H in a magnetic field of 1 and in a cavity of radius 3, m = −1, odd in z: finding a lower bound with a short, complete proof

An electron moves at distance r from a charge 1 fixed at the origin, and at distance ρ from the z axis. A magnetic field of strength 1 is parallel to z. In the symmetric gauge, and with spin left out, it adds 1²/8 times the squared distance from the axis, and 1/2 times the angular momentum about it. A hard wall confines it to r ≤ 3. E is the lowest level with angular momentum −1 about the z axis that is odd in z. In atomic units
  H = −∇²/2 + V, with V = −1/r − 1/2 + ρ²/8.
A large variational calculation gives a computed E, which guides the searches but is not used in the proofs. The task is to prove a lower bound without a basis set, and to find an upper bound.

The configurations are 0 ≤ ρ ≤ r ≤ 3. The lowest state is unique and has no nodes beyond those that its symmetry forces, so it is χ times a function of r and ρ, where χ = (x − iy)z. As ∇²χ = 0, ∇²(χf) = χΔf, where Δf = ∇²f + 2∇χ·∇f/χ. Then
  |∇r|² = 1, |∇ρ|² = 1, ∇r·∇ρ = ρ/r, Δr = 6/r, Δρ = 3/ρ.

The local energy of φ = χ exp(−S) is
  W = Hφ/φ = V + ΔS/2 − |∇S|²/2.
For any state ψ of this form, integration by parts gives ⟨ψ|H − W|ψ⟩ = ∫|∇ψ − ψ∇φ/φ|²/2 ≥ 0, so E ≥ inf W (Barta's inequality). Here S must be finite inside the region. It may have cusps, but no kink across a surface, which would add a delta function to W. To be checked by hand, the proof must be short, so allow at most 25 terms in the numerator of W minus a constant, as one fraction in r and ρ. Limits are for ε → 0⁺. Proved bounds are rounded outwards.

A beam search adds simple terms to S one at a time, within that limit, with constants sized from the variational calculation. At each step it keeps up to three forms of S, judged by their gap to the computed E and the length of the numerator, and in all it tries about 80. The steps below retrace the start of the winning form, and show in hindsight that all but the last fall short of the final bound. Each new term is compared with others that are picked afterwards, from those that do clearly worse, or from the best few of those that are too long for the search.

Start with S = αr + β ln(9 − r²), for which
  W = (3α − 1)/r − 1/2 + ρ²/8 − 7β/(9 − r²) − 2βr²/(9 − r²)² − (α − 2βr/(9 − r²))²/2.
A search over simple configurations finds a few that bound inf W from above.
  At r = 3 − ε, ρ = 1 (at the wall, at 19° to the axis), ε²W tends to C₁ = −β²/2 − β/2, which must not be negative.
  At r = 2, ρ = 0 (along the axis), W is W₁ = −α²/2 + 4αβ/5 − 8β²/25 + 3α/2 − 43β/25 − 1.
So inf W ≤ W₁ + C₁ = −α²/2 + 4αβ/5 − 41β²/50 + 3α/2 − 111β/50 − 1 = 1613/2500 − (10α − 8β − 15)²/200 − (50β + 51)²/5000. Whatever the coefficients, that is at most 0.65.

Some candidates for a term γf, with all the coefficients optimized (computed):
  f | terms in the numerator | best γ | inf W
  ρ² | 12 | 0.077 | 0.95
  ρ²/r | 16 | 0.13 | 0.88
  ρ⁶ | 20 | no gain (meaning under about 1% of what is left to gain)
  ρ²/(3 + ρ) | 39 | 0.39 | 0.91
  r/(5 + ρ²) | 36 | −2.4 | 0.94
The winning form has f = ρ², for which Δf = 8, so that S = αr + β ln(9 − r²) + γρ² and
  W = (3α − 1)/r + 4γ − 1/2 + (1 − 16γ²)ρ²/8 − 7β/(9 − r²) − 2βr²/(9 − r²)² − (α − 2βr/(9 − r²))²/2 − 2γρ²(α − 2βr/(9 − r²))/r.
A search over simple configurations finds a few that bound inf W from above.
  At r = 3 − ε, ρ = 1 (at the wall, at 19° to the axis), ε²W tends to C₁ = −β²/2 − β/2, which must not be negative.
  At r = 2, ρ = 2 (perpendicular to the axis), W is W₁ = −α²/2 + 4αβ/5 − 4αγ − 8β²/25 + 16βγ/5 − 8γ² + 3α/2 − 43β/25 + 4γ − 1/2.
  At r = 2, ρ = 0 (along the axis), W is W₂ = −α²/2 + 4αβ/5 − 8β²/25 + 3α/2 − 43β/25 + 4γ − 1.
So inf W ≤ 3W₁/5 + 2W₂/5 + C₁ = −α²/2 + 4αβ/5 − 12αγ/5 − 41β²/50 + 48βγ/25 − 24γ²/5 + 3α/2 − 111β/50 + 4γ − 7/10 = 28981/30000 − (10α − 8β + 24γ − 15)²/200 − (50β + 51)²/5000 − (48γ − 5)²/1200. Whatever the coefficients, that is at most 0.967.

Some candidates for a term δf, with all the coefficients optimized (computed):
  f | terms in the numerator | best δ | inf W
  ln(3 + r) | 12 | −2.6 | 0.992
  r² | 14 | 0.094 | 0.994
  r²/(2 + r²) | 28 | −0.73 | 1.006
  ρ⁶ | 24 | no gain
  ρ²/(10 + r²) | 33 | −0.23 | 0.951
  r²/(3 + r) | 16 | 0.55 | 0.984
The winning form has f = r², for which Δf = 14, so that S = αr + β ln(9 − r²) + γρ² + δr².
The winning form has one more term, ρ⁴, which raises inf W to about 1.025 (computed). But no short proof is found beyond this step, so stop here.
This step's optimum has α ≈ 0.333, β ≈ −0.935, γ ≈ 0.0770 and δ ≈ 0.0941. To leave room to round the coefficients, aim for E ≥ 0.99. No short proof of that is found, so settle for E ≥ 0.98. The best bound proved along the way is E ≥ 0.99, with S = 17r/50 − 93 ln(9 − r²)/100 + 2ρ²/25 + 9r²/100, but its proof is not short enough to check by hand.

Round the coefficients to fractions one at a time, optimizing the rest again. Repeat with larger denominators, and keep the shortest proof found. With S = 7r/20 − 14 ln(9 − r²)/15 + ρ²/12 + r²/12,
  ∂S/∂r = 7/20 + r/6 + 28r/(15(9 − r²)) = (189 + 202r − 21r² − 10r³)/(60(9 − r²))
  ∂S/∂ρ = ρ/6
  ΔS = 21/(10r) + 11/6 + 196/(15(9 − r²)) + 56r²/(15(9 − r²)²)
Multiply W − 0.98 by D = 7200r(9 − r²)², which is positive, one part at a time:
  D(V − 0.98) = −583200 − 863136r + 129600r² + 191808r³ + 72900rρ² − 7200r⁴ − 10656r⁵ − 16200r³ρ² + 900r⁵ρ²
  DΔS/2 = 612360 + 957960r − 136080r² − 152400r³ + 7560r⁴ + 6600r⁵
  D|∇S|²/2 = r(189 + 202r − 21r² − 10r³)² + 20ρ²(189 + 202r − 21r² − 10r³)(9 − r²) + 100rρ²(9 − r²)²
    = 35721r + 76356r² + 34020ρ² + 32866r³ + 44460rρ² − 12264r⁴ − 7560r²ρ² − 3599r⁵ − 7640r³ρ² + 420r⁶ + 420r⁴ρ² + 100r⁷ + 300r⁵ρ²
  N = D(W − 0.98) = 29160 + 59103r − 82836r² − 34020ρ² + 6542r³ + 28440rρ² + 12624r⁴ + 7560r²ρ² − 457r⁵ − 8560r³ρ² − 420r⁶ − 420r⁴ρ² − 100r⁷ + 600r⁵ρ²
Put r = 3 − 3v and ρ = 3w − 3vw, with 0 ≤ v ≤ 1 and 0 ≤ w ≤ 1. Then
  N = 24192 + 616896v − 4376268v² + 10621800v³ − 1088640vw² − 11779911v⁴ + 7834320v²w² + 6540831v⁵ − 22219920v³w² − 1837080v⁶ + 31546260v⁴w² + 218700v⁷ − 23639040v⁵w² + 8879220v⁶w² − 1312200v⁷w²
    = 27(1 − w²)N₁ + 27w²N₂
  N₁ = 896 + 22848v − 162084v² + 393400v³ − 436293v⁴ + 242253v⁵ − 68040v⁶ + 8100v⁷
    = 400(1 − 3v + 2v²)²(2 + 59v + 5v⁴) + 3v³(1 − v)(335 + 737v + 876v³ + 1105v⁴) + (1 − v³)(5 + 1291v⁴) + (1 − v)⁷(91 + 4685v) + 1080v⁶
  N₂ = 896 − 17472v + 128076v² − 429560v³ + 732087v⁴ − 633267v⁵ + 260820v⁶ − 40500v⁷
    = 10(1 − 9v + 14v²)²(1 − v)²(87 + 14v²) + 13810v⁷(1 − v) + (1 − v)³(24 + 800v² + 210v³ + 6045v⁴ + 13630v⁵) + 2 + 44v² + 14v³ + 2v⁴ + 8v⁵ + 5v⁶ + 1005v⁷
In the final forms, every term is a product of squares and of factors that are nonnegative in the allowed ranges, so W ≥ 0.98 everywhere, and E ≥ 0.98.

For an upper bound, try ψ = χP, with P equal to (9 − r²) times a polynomial. With the parameters optimized (computed), a constant polynomial gives 1.5038. Add up to three more terms, one at a time, for as long as each closes at least 5% of the gap to the computed E and leaves the working short.
For the first of them, eight candidates are tried. The best, and a few of those that do clearly worse, would give:
  r²: 1.1063
  ρ²: 1.2436
  rρ²: 1.2277
  r: 1.0749
Keep r.
The other seven are tried for the next term, and are listed in the same way:
  r²: 1.0582
  rρ²: 1.0747
  ρ²: 1.0726
  r² − ρ²: 1.0685
Keep r².
The other six are tried for the next term, and are listed in the same way:
  ρ⁴: 1.0563
  r⁴: 1.0582
  ρ²: 1.0541
Keep ρ².

Take S = 0 and P = (102 − 50r + 7r² − ρ²)(9 − r²). By the variational principle E ≤ ⟨WP² + |∇P|²/2⟩/⟨P²⟩, where ⟨X⟩ is the mean of X with weight |χ|². Here
  W = V + ΔS/2 − |∇S|²/2 = −1/r − 1/2 + ρ²/8
  P² = 842724 − 826200r + 130896r² − 16524ρ² + 126900r³ + 8100rρ² − 56331r⁴ + 2538r²ρ² + 81ρ⁴ + 2400r⁵ − 1800r³ρ² + 3046r⁶ + 48r⁴ρ² − 18r²ρ⁴ − 700r⁷ + 100r⁵ρ² + 49r⁸ − 14r⁶ρ² + r⁴ρ⁴
  |∇P|²/2 = 101250 + 35100r + 8100ρ²/r − 64458r² + 1566ρ² + 900r³ − 4500rρ² + 13434r⁴ + 156r²ρ² − 36ρ⁴ − 4200r⁵ + 600r³ρ² + 392r⁶ − 110r⁴ρ² + 6r²ρ⁴
Averaged over directions with weight |χ|², ρ² → 4r²/7, ρ⁴ → 8r⁴/21 and ρ⁶ → 64r⁶/231. The radial integral has the weight r⁶, with r from 0 to 3. Every integrand is then a polynomial.
With the exact means, ⟨P²⟩ ≈ 4637.33 and ⟨WP² + |∇P|²/2⟩ ≈ 4889.11, which proves E ≤ 1.0543.

Together, 0.98 ≤ E ≤ 1.0543, a window of 0.0743.